Weighted cluster bounds for the Hubbard model on the maple-leaf lattice at n = 11/12

Spin-½ electrons move on an infinite two-dimensional lattice with sites A, B, C, D, E and F in each cell. Each cell's bonds, with the far end's cell offset in brackets, are of three types:
  α: A–B, A–F, B–C, C–D, D–E, E–F
  β: A–D(1,0), B–E(0,1), F–C(1,−1)
  γ: A–E(1,0), B–D(1,0), B–F(0,1), C–E(0,1), A–C(1,−1), F–D(1,−1)
Each site has five bonds.

  H = −Σ_bonds t T_ij + Σ_sites U d_i,

with T_ij = Σ_σ (c†_iσ c_jσ + h.c.), n_i = n_i↑ + n_i↓ and d_i = n_i↑ n_i↓. Here t = 1 and U = 12. There are n = 11/12 electrons per site, or 11/2 per cell, and e is the ground-state energy per site. How well do clusters of 2 to 8 sites, and stars, bound e from below?

Bounds are rounded outwards (lower ones down, upper ones up), and levels are rounded down unless marked “about”. Unless stated otherwise, gaps and percentages come from the printed numbers.

Single bonds. Sharing each site's terms equally among its bonds writes H − μ Σ n_i, with μ = −0.6, as a sum of two-site operators h.
  α, 6 per cell: h = −T_12 + 2.4(d_1 + d_2) + 0.12(n_1 + n_2). With N = 0 to 4 electrons the lowest levels are 0, −0.88, 1.44 − 0.4√34 ≥ −0.8924, 1.76 and 5.28.
  β, 3 per cell: the same h as α.
  γ, 6 per cell: the same h as α.
A cell has ⟨Σ n_i⟩ = 5.5, so e ≥ [6 × (−0.8924) + 3 × (−0.8924) + 6 × (−0.8924) − 0.6 × 5.5]/6 = −2.7810.

Stars. Give each site its own terms, with μ = 3.5, and half of each of its bonds. Its neighbours then enter through a single orbital 2, with hopping ½√(Σt²).
  Σt² = 5 × 1², so h = −√1.25 T_12 + 12 d_1 − 3.5 n_1, with lowest levels 0, −1.75 − 0.25√69 ≥ −3.8267, −4.3432, 0.75 − 0.25√309 ≥ −3.6446 and 5 for N = 0 to 4.
So e ≥ [6 × (−4.3432) + 3.5 × 5.5]/6 ≥ −1.1349.

Upper bounds come from trial states. Uncorrelated sites, filled at random so as to minimize just the on-site terms, have energy 0. A Hartree–Fock state in a doubled cell (local spins up to 0.44, hardly any net spin) gives e ≤ −0.4941. Separate strips holding 13/15 of the bonds, in matrix-product states of bond dimension 120, give e ≤ −0.5887. A gap is the distance from a lower bound to −0.5887, relative to the energy 0.5887 gained over the uncorrelated sites.

Anderson's clusters. Averaging a ground state over the lattice's symmetries keeps its energy and gives equivalent terms equal means. All sites are equivalent. So if a cluster operator h has the same total coefficient, for each type of term, as one cell of H − μ Σ n_i, then 6e − 5.5μ = ⟨h⟩, which is at least the lowest level λ of h over all sectors of particle number and Sᶻ. Each bound has its own best μ, and a cluster's means refer to a mixture of the lowest states of h with the right density. The table gives the lower bound on e when each total is shared equally, and when the shares are optimized. Sites are named by position, so B10 is site B of cell (1,0).
row | sites | shape | bonds | largest sector | equal weights | optimized | gap | seconds
(a) | A00 B00 D10 | triangle | 1α 1β 1γ | 9 | −1.5680 | −1.5344 | 161% | <0.1
(b) | A00 B00 F01 D10 | two triangles | 1α 1β 3γ | 36 | −1.4949 | −1.2618 | 114% | 0.1
(c) | A00 B00 E01 F01 D10 | three triangles | 2α 2β 3γ | 100 | −1.2044 | −1.1190 | 90% | 0.2
(d) | A00 B00 E01 F01 C10 D10 | four triangles | 3α 3β 3γ | 400 | −1.1027 | −1.0411 | 77% | 0.4
(e) | A00 B00 C00 E01 F01 D10 | four triangles | 3α 2β 4γ | 400 | −1.0540 | −0.9132 | 55% | 0.8
(f) | A00 B00 C00 E01 F01 C10 D10 | five triangles | 4α 3β 4γ | 1225 | −1.0161 | −0.8864 | 51% | 2
(g) | A01 B01 F01 F02 C10 C11 D11 E11 | six triangles | 4α 3β 6γ | 4900 | −0.9898 | −0.8498 | 44% | 8
Optimized, (e) with 6 sites beats every equal-weight row.

Number the sites as listed, from 1. Row (a) has bonds α 12, β 13, γ 23. Its optimized weights, at μ = 4.43, round to
  h = −6 T_12 − 3 T_13 − 6 T_23 + 16.26 d_1 + 39.48 d_2 + 16.26 d_3 − 5.81 n_1 − 14.96 n_2 − 5.81 n_3.
With 0, 1, 2, … electrons the lowest levels are about 0.00, −20.91, −33.578, −33.569, −22.63, −9.18, 18.84. The proved minimum gives e ≥ [−33.5782 + 4.43 × 5.5]/6 ≥ −1.5356. A separate certificate, not shown, has less rounded coefficients, and its own minimum over all particle numbers gives −1.5344.

Row (d) has bonds α 12 34 56, β 16 23 45, γ 24 26 46. Its optimized weights, at μ = 2.94, round to
  h = −6(T_12 + T_34 + T_56)/3 − 3(T_16 + T_23 + T_45)/3 − 6(T_24 + T_26 + T_46)/3 + 21.99(d_1 + d_3 + d_5)/3 + 50.01(d_2 + d_4 + d_6)/3 − 3.6(n_1 + n_3 + n_5)/3 − 14.04(n_2 + n_4 + n_6)/3.
The levels are about 0.00, −9.73, −17.35, −19.79, −21.66, −22.414, −22.418, −16.42, −9.87, −2.61, 8.01, 22.37, 36.72. The proved minimum gives e ≥ [−22.4181 + 2.94 × 5.5]/6 ≥ −1.0414. A separate certificate with less rounded coefficients gives −1.0411.

Row (e) has bonds α 12 23 45, β 16 24, γ 25 26 34 56. Its optimized weights, at μ = 4.01, round to
  h = −2.26 T_12 − 2.44 T_23 − 1.3 T_45 − 0.51 T_16 − 2.49 T_24 − 2.5 T_25 − 1.74 T_26 − 0.89 T_34 − 0.87 T_56 + 5.97 d_1 + 35.89 d_2 + 6.48 d_3 + 10.3 d_4 + 8.26 d_5 + 5.1 d_6 − 1.59 n_1 − 11.93 n_2 − 2.04 n_3 − 3.7 n_4 − 2.73 n_5 − 2.07 n_6.
The levels are about 0.00, −14.49, −21.55, −24.12, −26.10, −27.533, −27.536, −24.90, −20.84, −15.89, −9.00, −1.31, 23.88. The proved minimum gives e ≥ [−27.5356 + 4.01 × 5.5]/6 ≥ −0.9135. A separate certificate with less rounded coefficients gives −0.9132.

Row (f) has bonds α 12 23 45 67, β 17 24 56, γ 25 27 34 57. In its certificate, at μ = 3.75, h is the sum over rows of the coefficient times the average of the operators.
operators | equal share | mean at equal shares (uncertified) | optimized coefficient, rounded
T_ij on α bonds, total −6:
  T_12 | 1/4 | 0.86 | −2.11
  T_23 | 1/4 | 0.58 | −2.13
  T_45 | 1/4 | 0.64 | −1.11
  T_67 | 1/4 | 0.75 | −0.65
T_ij on β bonds, total −3:
  T_17 | 1/3 | 0.48 | −0.4
  T_24 | 1/3 | 0.26 | −2.09
  T_56 | 1/3 | 0.50 | −0.51
T_ij on γ bonds, total −6:
  T_25 | 1/4 | 0.40 | −2.42
  T_27 | 1/4 | 0.61 | −1.78
  T_34 | 1/4 | 0.83 | −0.66
  T_57 | 1/4 | 0.62 | −1.14
d_i, total 72:
  d_1 | 1/7 | 0.03 | 5.84
  d_2 | 1/7 | 0.06 | 31.83
  d_3 | 1/7 | 0.04 | 5.56
  d_4 | 1/7 | 0.05 | 7.92
  d_5 | 1/7 | 0.04 | 10.27
  d_6 | 1/7 | 0.03 | 2.12
  d_7 | 1/7 | 0.05 | 8.46
n_i, total −22.5:
  n_1 | 1/7 | 0.95 | −1.25
  n_2 | 1/7 | 0.89 | −10.14
  n_3 | 1/7 | 0.95 | −1.59
  n_4 | 1/7 | 0.95 | −2.61
  n_5 | 1/7 | 0.89 | −3.24
  n_6 | 1/7 | 0.94 | −0.69
  n_7 | 1/7 | 0.85 | −2.98
The levels are about 0.00, −12.69, −19.38, −22.11, −24.09, −25.48, −25.943, −25.944, −24.36, −20.93, −16.46, −10.71, −4.06, 4.12, 27.00. The proved minimum gives e ≥ [−25.9444 + 3.75 × 5.5]/6 ≥ −0.8866. A separate certificate with less rounded coefficients gives −0.8864. Equal weights let ⟨T_34⟩ exceed ⟨T_25⟩ by 0.43, and the optimum brings both to about 0.44.

Reweighting (f) gains 0.1297, or 30% of its gap at equal weights. By the unrounded bounds of separate runs, reweighting only T_ij gives 16% of that gain, only n_i gives 9% and only d_i gives 6%. Reweighting all but T_ij gives 33%, all but n_i gives 28% and all but d_i gives 29%.

The gap 0.2977 of (f) splits among the terms of H by the difference of their uncertified means:
term | coefficient per site | mean in the bound | in the best trial state | part of the gap
T_ij on α bonds | −1 | 0.6924 | 0.3018 | 0.391
T_ij on β bonds | −0.5 | 0.4069 | 0.5676 | −0.080
T_ij on γ bonds | −1 | 0.4430 | 0.2816 | 0.161
d_i | 12 | 0.0377 | 0.0232 | −0.174

Result: −0.8498 ≤ e ≤ −0.5887, a gap of 44%. The lower bound comes from row (g), by a separate certificate that is not shown. The best mean-field energy found, −0.4941, is too high by 0.0946 to 0.3557.